Moment bounds for a ligand-bridged chain of ions of spin 1/2, 1 and 1/2, with an extra electron

The cluster has six orbitals and nine electrons, with model parameters in eV:
- ions A and C: orbital d₁ at ε = −3; U = 6
- ligands L and M: orbital p at ε = 0; no interaction
- ion B: orbitals d₁ and d₂ at ε = −7; U = 6, J = 1
Each atom has Σ εᵢnᵢ + U Σ nᵢ↑nᵢ↓, plus Kanamori's (U − 5J/2)nᵢnⱼ − 2J Sᵢ·Sⱼ + J(c†ᵢ↑c†ᵢ↓cⱼ↓cⱼ↑ + h.c.) for each pair of its orbitals. The hopping −t Σσ (c†ᵢσ cⱼσ + h.c.) has t = 1.5 for A(d₁)–L(p), B(d₁)–L(p), B(d₁)–M(p) and C(d₁)–M(p).

E(S) is this finite model's lowest energy with total spin S, measured from −14 eV, the rounded minimum without hopping. Do high-degree operators on single atoms or bilinears between atoms give the better lower bound?

Bounds are rounded outwards (lower ones down, upper ones up). Gaps and percentages come from the printed numbers, and those marked ≤ are rounded up.

Writing n(s) for n electrons with spin s, the interacting atoms have these lowest energies at and near their fillings:
- A and C: 0(0) at 0; 1(1/2) at −3; 2(0) at 0
- B: 1(1/2) at −7; 2(0) at −9; 2(1) at −11; 3(1/2) at −8

Without hopping, a lowest state has 1(1/2) on A, 2(0) on L, 2(1) on B, 2(0) on M and 2(0) on C, at −3 − 11. With it, numerical eigenvectors give E(1/2) ≤ −2.4492 and E(3/2) ≤ −2.1213. For certified lower bounds we minimize ⟨H⟩ over symmetric moments that make ⟨X†Y⟩ positive semidefinite for X and Y in one list for the whole cluster, in a state annihilated by Σnᵢ − 9, by the total Sᶻ − S and S⁺, and by operators that lead to an impossible sector. The list always has 1, c, c† and the bilinears within each atom.

One route adds the bilinears between atoms, which gives the D, Q and G conditions. The other makes each interacting atom's density matrix positive, and adds the spin-½ parts of its cubic operators c†cc and quintic ones c†c†ccc, with adjoints, in which just one orbital, a hopping one, appears an odd number of times. For example, with B's orbitals numbered in order, the commutator of c₁↑ with that atom's energy is −7c₁↑ + 6n₁↓c₁↑ + 3n₂↑c₁↑ + 4n₂↓c₁↑ − S⁻₂c₁↓ + c†₁↓c₂↓c₂↑. Spin dressing adds Sᶻc↑ + S⁻c↓, with an ion's spin and another atom's hopping electron.

constraints | moments for each S | seconds | E(1/2) ≥ | E(3/2) ≥ | gap/|E(1/2)|
atomic density matrices | 81, 81 | 0.1 | −3.622 | −2.1214 | 48%
those + cubic | 115, 115 | 0.3 | −2.646 | −2.1214 | 8.0%
those + cubic + quintic | 139, 139 | 0.4 | −2.608 | −2.1214 | 6.5%
DQG | 314, 314 | 0.5 | −2.4652 | −2.1214 | 0.65%
DQG + atomic density matrices | 319, 319 | 1 | −2.4652 | −2.1214 | 0.65%
both routes | 353, 353 | 1.1 | −2.4634 | −2.1214 | 0.58%
both + spin dressing | 506, 506 | 2.7 | −2.4577 | −2.1214 | 0.35%

For the doublet, which hopping takes down to −2.45 eV, the atomic route leaves 9.9 times the gap that DQG does. The trial states put the quartet 327.9 meV above the doublet, and the table proves at least 327.8 meV. These are some uncertified optimal moments for S = 1/2, each rounded on its own, where a hop is Σσ (c†c + h.c.).

mean of | first row | with cubic | DQG | last row | trial state, symmetrized
electrons in A(d₁) | 1.323 | 1.413 | 1.335 | 1.337 | 1.297
electrons in L(p) | 1.677 | 1.746 | 1.727 | 1.725 | 1.715
electrons in B(d₁) | 1.000 | 1.267 | 1.041 | 1.058 | 0.987
electrons in B(d₂) | 2.000 | 1.415 | 1.835 | 1.818 | 1.990
spin squared on A | 0.508 | 0.438 | 0.496 | 0.494 | 0.524
spin squared on B | 0.750 | 1.126 | 0.715 | 0.726 | 0.583
hop A(d₁)–L(p) | 0.854 | 0.689 | 0.761 | 0.763 | 0.794
hop L(p)–B(d₁) | 1.000 | 0.717 | 0.777 | 0.780 | 0.807
spin product of A and B | −0.242 | −0.302 | −0.249 | −0.247 | −0.251

Scaling every hopping changes the comparison as follows, leaving out S = 3/2 (within 1 meV throughout).

S | factor | E(S) ≤ | with cubic | gap | DQG | gap
1/2 | 0.25 | −0.1751 | −0.2121 | 21% | −0.497 | 184%
1/2 | 0.5 | −0.6636 | −0.802 | 21% | −0.883 | 33%
1/2 | 2 | −8.11760 | −8.238 | 1.5% | −8.11767 | ≤0.01%
1/2 | 4 | −20.92065 | −21.0012 | 0.39% | −20.92066 | ≤0.01%